Periodic minorants for the fluxonium potential 2φ² + 16 cos φ + 8 cos 2φ

A Josephson junction shunted by an inductor, at half a flux quantum, has H = 4n² + V in units of its charging energy, with V = 2φ² + 16 cos φ + 8 cos 2φ. Here n = −i d/dφ, and φ runs over the whole line. Bound the two lowest levels, E₀ and E₁.

Bounds, including those on π² and E₁ − E₀, are rounded outwards (lower ones down, upper ones up). Gaps come from the printed numbers.

Replacing the cosines by −24 leaves an oscillator of frequency √32, so E₀ ≥ −21.18 and E₁ ≥ −15.52. To do better, take a whole number M, put z = cos(φ/M), and keep the first J of the positive terms in φ² = M²[2(1 − z) + (1/3)(1 − z)² + (4/45)(1 − z)³ + …], for |φ| ≤ πM. Neumann cuts at ±πM only lower the levels, so in each parity the lesser of the inner level and the least V outside is a lower bound. With M = 2, V > 54.4 outside, as π² > 9.8, and J = 1 gives V ≥ 64z⁴ − 32z² − 16z + 8 inside. The inner problem's lowest even and odd states ψ have the sign of a factor G, so μₜ = ∫zᵗGψ dφ are moments of a positive measure (Handy and Bessis). Write (H − E)Gh(z) = GR, with primes for d/dz. Then ∫GRψ dφ = 0 is their recursion.
For E₀, with G = 1 and μ₀ = 1:
  R = (z² − 1)h″ + zh′ + (64z⁴ − 32z² − 16z + 8 − E)h
  64μₜ₊₄ − 32μₜ₊₂ − 16μₜ₊₁ + [(t² + 8) − E]μₜ − t(t − 1)μₜ₋₂ = 0
  μ₄ = (−8 + E + 16μ₁ + 32μ₂)/64
  μ₅ = (−9μ₁ + Eμ₁ + 16μ₂ + 32μ₃)/64
  μ₆ = (−4 + E + 16μ₁ + 8μ₂ + 2Eμ₂ + 32μ₃)/128
At E = 1,
  h = z⁶ − 0.7z⁵ − z⁴ + 0.45z² + 0.15z + 0.136
  h′ = 6z⁵ − 3.5z⁴ − 4z³ + 0.9z + 0.15
  h″ = 30z⁴ − 14z³ − 12z² + 0.9
  R = 64z¹⁰ − 44.8z⁹ − 96z⁸ + 6.4z⁷ + 115z⁶ + 3.2z⁵ − 58.696z⁴ + 2z³ + 10.198z² − 0.976z + 0.052
R is positive for −1 < z < 1, with minimum 0.019 at z ≈ 0.691. As h > 0 too, the local energy E + R/h exceeds E, and E₀ > 1 (Barta).
For E₁, with G = sin(φ/4) and μ₀ = 1:
  R = (z² − 1)h″ + (2z + 1)h′ + (64z⁴ − 32z² − 16z + 8.25 − E)h
  64μₜ₊₄ − 32μₜ₊₂ − 16μₜ₊₁ + [0.25(4t² + 4t + 33) − E]μₜ + tμₜ₋₁ − t(t − 1)μₜ₋₂ = 0
  μ₄ = (−33 + 4E + 64μ₁ + 128μ₂)/256
  μ₅ = (−4 − 41μ₁ + 4Eμ₁ + 64μ₂ + 128μ₃)/256
  μ₆ = (−17 + 4E + 48μ₁ + 14μ₂ + 8Eμ₂ + 128μ₃)/512
At E = 2.2,
  h = z⁸ + 0.3z⁷ − 1.5z⁶ − 1.1z⁵ − 0.05z⁴ + 0.426z³ + 0.618z² + 0.426z + 0.146
  h′ = 8z⁷ + 2.1z⁶ − 9z⁵ − 5.5z⁴ − 0.2z³ + 1.278z² + 1.236z + 0.426
  h″ = 56z⁶ + 12.6z⁵ − 45z⁴ − 22z³ − 0.6z² + 2.556z + 1.236
  R = 64z¹² + 19.2z¹¹ − 128z¹⁰ − 96z⁹ + 118.05z⁸ + 113.079z⁷ − 67.223z⁶ − 46.823z⁵ + 20.9495z⁴ + 5.9693z³ − 2.1631z² − 0.2267z + 0.0733
R is positive for −1 < z < 1, with minimum 0.0014 at z ≈ 0.594. Also h > 0, so E₁ > 2.2.

The table has the best bounds found for other M and J too, each with an exactly checked h. Diagonalization guides the choice of M, E and the highest moment, and the times leave out the lower orders run first. The gap is from E₀'s lower bound to its best upper bound, which is given below, relative to E₁ − E₀ ≈ 0.102.

M | J | highest moment in either parity | E₀ ≥ | E₁ ≥ | gap | seconds
2 | 1 | 20 | 2.26 | 2.33 | 8.6 | 0.3
2 | 2 | 20 | 2.97 | 3.07 | 1.6 | 0.4
3 | 1 | 24 | 2.75 | 2.84 | 3.8 | 0.6
3 | 3 | 32 | 3.1306 | 3.2321 | 0.041 | 1
4 | 4 | 48 | 3.134674 | 3.236345 | 7.3×10⁻⁴ | 5
5 | 8 | 56 | 3.134748559 | 3.2364207 | 5.0×10⁻⁷ | 8

For M = 3 and J = 3 the potential is 256z⁶ − 384z⁴ + 62.4z³ + 154.8z² − 100.8z + 35.6. Moments up to z⁸, z¹², z¹⁶, z²⁰, z²⁴ and z³² give E₀ ≥ −4.0, 0.8, 2.81, 3.111, 3.1278 and 3.1306.

From above, a Gaussian of variance v, and φ times it, have the energies
  1/v + 2v + 16 exp(−0.5v) + 8 exp(−2v)
  3/v + 6v + 16(1 − v) exp(−0.5v) + 8(1 − 4v) exp(−2v)

oscillator states of each parity | v | E₀ ≤ | E₁ ≤
1 | 1.4 | 11.95 | 5.13
4 | 0.5 | 3.148 | 3.258
12 | 0.4 | 3.134748616 | 3.2364223
45 | 0.3 | 3.134748610 | 3.2364223

So the best bounds put the transition energy E₁ − E₀ in [0.10167209, 0.10167375].